The one-dimensional soft-Coulomb model of [He–H–H]⁺

Three electrons on a continuous line repel by w(r) = 1/√(r² + 1), in atomic units. Fixed nuclei of charges 2, 1 and 1 at x = −2.5, 0 and 2.5 attract each with v(x) = −2/√((x + 2.5)² + 1) − 1/√(x² + 1) − 1/√((x − 2.5)² + 1). E is the lowest doublet, and E′ the lowest quartet. Nuclear repulsion is not included.

Bounds, including those on v and orbital energies, are rounded outwards (lower ones down, upper ones up). Gaps come from the printed numbers.

Cutting the line at ±12 with Neumann conditions can only lower E, and v ≥ −0.362 outside. With one, two or three electrons out there, their repulsion dropped and the rest bounded as below, the energy is at least −3.658 − 0.362 = −4.020, −2.141 − 2 × 0.362 = −2.865 or −3 × 0.362 = −1.086. So a lower bound for |x| < 12 holds on the whole line, up to −4.020.

At the nuclei, v(−2.5) = −2 − 1/√7.25 − 1/√26 = −2.568, v(0) = −2/√7.25 − 1 − 1/√7.25 = −2.114 and v(2.5) = −2/√26 − 1/√7.25 − 1 = −1.764. Inside the cuts, orbitals 1 to 4 have energies of at least −2.141, −1.742, −1.398, −1.070. Dropping w gives E ≥ −2 × 2.141 − 1.742 = −6.024.

A preliminary trial state gives E ≤ −4.63. Bazley's inequality w ≥ P[P(w + c)⁻¹P]⁻¹P − c holds for any projection P and shift c > 0. If P keeps the orbital products with energy under the cutoff −4.63 + 3c, all others stay at or above −4.63, and a finite matrix gives the bound. Projected singly, the pairs in the orbitals (1,1,2), even or odd under exchange, would trade means for harmonic means:
pair | number | ⟨w⟩ | 1/⟨1/(w + 0.1)⟩ − 0.1
(1,1) even | 1 | 0.701 | 0.627
(1,2) odd | 1.5 | 0.482 − 0.098 ≈ 0.384 | 0.343
(1,2) even | 0.5 | 0.482 + 0.098 ≈ 0.580 | 0.473
First order is about −6.024 + 0.701 + 1.5 × 0.384 + 0.5 × 0.580 ≈ −4.457. The cutoff −4.33 keeps 27 doublets and gives −4.653. The best trial state's main configurations in the first eight orbitals have these uncertified weights.
orbitals | energy | in that matrix's lowest state | in the best trial state
(1,1,2) | −2 × 2.141 − 1.742 = −6.024 | 0.6788 | 0.6669
(1,1,3) | −2 × 2.141 − 1.398 = −5.680 | 0.2508 | 0.2526
(1,1,4) | −2 × 2.141 − 1.070 = −5.352 | 0.0342 | 0.0357
(1,2,3) | −2.141 − 1.742 − 1.398 = −5.281 | 0.0169 | 0.0169
(1,2,4) | −2.141 − 1.742 − 1.070 = −4.953 | 0.0079 | 0.0094
(2,2,3) | −2 × 1.742 − 1.398 = −4.882 | 0.0045 | 0.0067
(1,3,4) | −2.141 − 1.398 − 1.070 = −4.609 | 0.0022 | 0.0031
all others | – | 0.0047 | 0.0087

Rayleigh–Ritz with walls at ±12 gives upper bounds, and gaps are relative to w's effect, 1.39.
c | cutoff | Neumann states | lower | upper | gap | time
0.1 | −4.33 | 27 | −4.653 | −4.631 | 1.6% | 30 ms
0.3 | −3.73 | 70 | −4.6436 | −4.6365 | 0.51% | 40 ms
0.7 | −2.53 | 266 | −4.6401 | −4.6383 | 0.13% | 80 ms
1.5 | −0.13 | 1328 | −4.63903 | −4.63874 | 0.021% | 1.0 s
So −4.63903 ≤ E ≤ −4.63874. Removing electrons in turn (the least spin is lowest, by Lieb–Mattis) leaves [He–H–H]²⁺ in [−3.65756, −3.65755], costing 0.98118 to 0.98148, then [He–H–H]³⁺ in [−2.14090, −2.14089], costing 1.51665 to 1.51667.

The same method encloses the other state.
state | bound without w (inside the cuts) | main orbitals and weight | lower | upper | minus E
lowest quartet | −5.281 | (1,2,3), 90% | −4.262911 | −4.262829 | [0.375829, 0.376201]

Moving the three nuclei gives:
spacings | nuclear repulsion | that plus E | E′ − E
1.5, 1.5 | 3w(1.5) + 2w(3) = 2.2966 | [−3.0543, −3.0529] | [0.67504, 0.67677]
2, 2 | 3w(2) + 2w(4) = 1.8267 | [−3.13289, −3.13195] | [0.49959, 0.50086]
2.5, 2.5 | 3w(2.5) + 2w(5) = 1.506404 | [−3.13263, −3.13233] | [0.375829, 0.376201]
3, 3 | 3w(3) + 2w(6) = 1.2775 | [−3.1035, −3.1016] | [0.28894, 0.29125]
4, 4 | 3w(4) + 2w(8) = 0.9757 | [−3.0281, −3.0261] | [0.18634, 0.18848]
So along this path the total has a local minimum between (1.5, 1.5) and (3, 3).